SU(2) electrons at fillings 1/5, 9/10 and 4/3 of the n = 1 Landau level, with softened Coulomb repulsion

Electrons with two degenerate flavours on the infinite plane are confined to the n = 1 Landau level, with ν particles per flux quantum. Lengths are in magnetic lengths ℓ, and energies in e²/ℓ. The Coulomb law is softened over a length 1.5. The pair potential is v(r) = 1/√(r² + 2.25), with transform v̂(k) = 2π exp(−1.5k)/k. The level's form factor is F = 1 − (1/2)x, with x = k². We bound ε, the least interaction energy per particle less the uniform mean field, over all flavour states, in this projected model.

Bounds are rounded outwards: lower ones and their terms down, and upper ones (the trial states' energies) up. Gaps and percentages come from the printed numbers.

The guiding centres Rⱼ have a structure factor s = ⟨|Σⱼ exp(ik·Rⱼ)|²⟩/N ≥ 0, averaged over angles and without the mean density's peak. Write x = k² and [f] = ∫s f exp(−x/2) dx. A particle has on average aₘ = 2ν − 2(−1)ᵐ + [Lₘ] ≥ 0 partners of relative angular momentum m, with Laguerre's Lₘ(x). Swapping a pair's flavours gives −(−1)ᵐ, so the SU(2) generators' structure factor, also nonnegative, has moments [Lₘ]′ = 3 − (3/2)aₘ for even m and −3 + (1/2)aₘ for odd m. Pairs of holes can't be negative in number either, so aₘ ≥ 12 − 12/ν for odd m and 4 − 4/ν for even m. With U = (1 − (1/2)x)² v̂/(4π), ε = ε₀ + [U]/2, where ε₀ = −½∫U exp(−x/2) dx = −0.200617, rounded down. Since s ≥ 0, any W ≤ U has [W] ≤ [U], and any Y ≥ 0 has [Y] ≥ 0. A certificate is a W whose moment the constraints bound from below. Interval arithmetic proves each inequality for all x > 0.

ν = 1/5.
W = 0.03235L₀ + 0.0196L₁ + 0.0141L₂ + 0.0079L₃ + 0.0033L₄ + 0.0011L₅ = 0.07835 − 0.0902x + 0.0686x²/2 − 0.0321x³/6 + 0.0088x⁴/24 − 0.0011x⁵/120 ≤ U
Y = 0.0001L₀ ≥ 0

x | 0.5 | 1 | 1.5 | 2.5 | 4 | 5.7 | 9.5 | 13.8
U | 0.1377 | 0.0279 | 0.0041 | 0.0018 | 0.0124 | 0.0200 | 0.0224 | 0.0178
W | 0.0412 | 0.0175 | 0.0040 | −0.0029 | 0.0084 | 0.0197 | 0.0073 | 0.0157
Y | 0.0001 | 0.0001 | 0.0001 | 0.0001 | 0.0001 | 0.0001 | 0.0001 | 0.0001

So [W] − [Y]′ = 0.042 − 0.1567ν + 0.0325a₀ + 0.0196a₁ + 0.0141a₂ + 0.0079a₃ + 0.0033a₄ + 0.0011a₅, and ε ≥ −0.20062 + 0.00533 = −0.19529.

ν = 9/10. No short certificate was found that gains much.

ν = 4/3.
W = 0.00103L₀ + 0.00095L₂ + 0.00026L₃ = 0.00224 − 0.00268x + 0.00173x²/2 − 0.00026x³/6 ≤ U

x | 0.5 | 1 | 2 | 4 | 7 | 12.6
U | 0.1377 | 0.0279 | 0 | 0.0124 | 0.0223 | 0.0193
W | 0.0011 | 0.0004 | −7×10⁻⁶ | 0.0026 | 0.0110 | 0.0191

So [W] ≥ 0.000226 + 0.00103(a₀ − 1) + 0.00095(a₂ − 1) + 0.00026(a₃ − 3), and ε ≥ −0.200617 + 0.000113 = −0.200504.

Upper bounds come from Hartree–Fock states with full flavours and one partly filled. Uniform occupation f of a flavour gives its particles fε₀.

State | ν = 1/5 | ν = 9/10 | ν = 4/3
uniform occupation | −0.0401 | −0.18055 | −0.16718
stripes | −0.1620 (period 5.9) | −0.19366 (period 7.3) | −0.19429 (period 5.4)
triangular Wigner crystal | −0.1828 | −0.19665 (of holes) | −0.19658
triangular crystal of 2-particle bubbles | −0.1605 | −0.19011 (of holes) | −0.19609
triangular crystal of 3-particle bubbles | – | – | −0.19291

Optimized lower bounds follow, first from the pair constraints up to a given m, and last with one group of them left out.

Constraints | ν = 1/5 | ν = 9/10 | ν = 4/3 | Time
s ≥ 0 alone | −0.2007 | −0.20062 | −0.20062 | –
m ≤ 1 | −0.2007 | −0.20062 | −0.20062 | 0.05 s
m ≤ 3 | −0.1978 | −0.20062 | −0.20051 | 0.07 s
m ≤ 5 | −0.1951 | −0.20060 | −0.20051 | 0.08 s
m ≤ 7 | −0.1944 | −0.20060 | −0.20050 | 0.09 s
m ≤ 11 | −0.1944 | −0.20059 | −0.20050 | 0.1 s
m ≤ 15 | −0.1943 | −0.20059 | −0.20050 | 0.2 s
m ≤ 19 | −0.1943 | −0.20059 | −0.20050 | 0.2 s
m ≤ 19 without aₘ ≥ 0 | −0.2007 | −0.20062 | −0.20050 | –
m ≤ 19 without the flavour channel | −0.1943 | −0.20059 | −0.20050 | –
m ≤ 19 without hole pairs | – | – | −0.20062 | –

With gaps relative to the best trial energy:
At ν = 1/5, −0.1943 ≤ ε ≤ −0.1828 (6.3%); at maximal polarization, the pair constraints of the one partly filled flavour give ε ≥ −0.1942.
At ν = 9/10, −0.20059 ≤ ε ≤ −0.19665 (2.0%); at maximal polarization, the pair constraints of the one partly filled flavour give ε ≥ −0.19719.
At ν = 4/3, −0.20050 ≤ ε ≤ −0.19658 (2.0%); at maximal polarization, the pair constraints of the one partly filled flavour give ε ≥ −0.20015.

The first amplitudes at the relaxations' optima are uncertified, and 0 means under 0.0005. They're left out for ν = 9/10.

m | 0 | 1 | 2 | 3 | 4 | 5 | 6 | 7
pseudopotential Vₘ | 0.369 | 0.320 | 0.286 | 0.256 | 0.231 | 0.212 | 0.196 | 0.183
ν = 1/5: aₘ with pair constraints | 0 | 0 | 0 | 0 | 0 | 0 | 0 | 0
in the best trial state | 0 | 0.01 | 0 | 0.17 | 0 | 0.71 | 0 | 1.38
ν = 4/3: aₘ with pair constraints | 1.00 | 4.20 | 1.00 | 3.00 | 2.64 | 4.15 | 1.00 | 3.58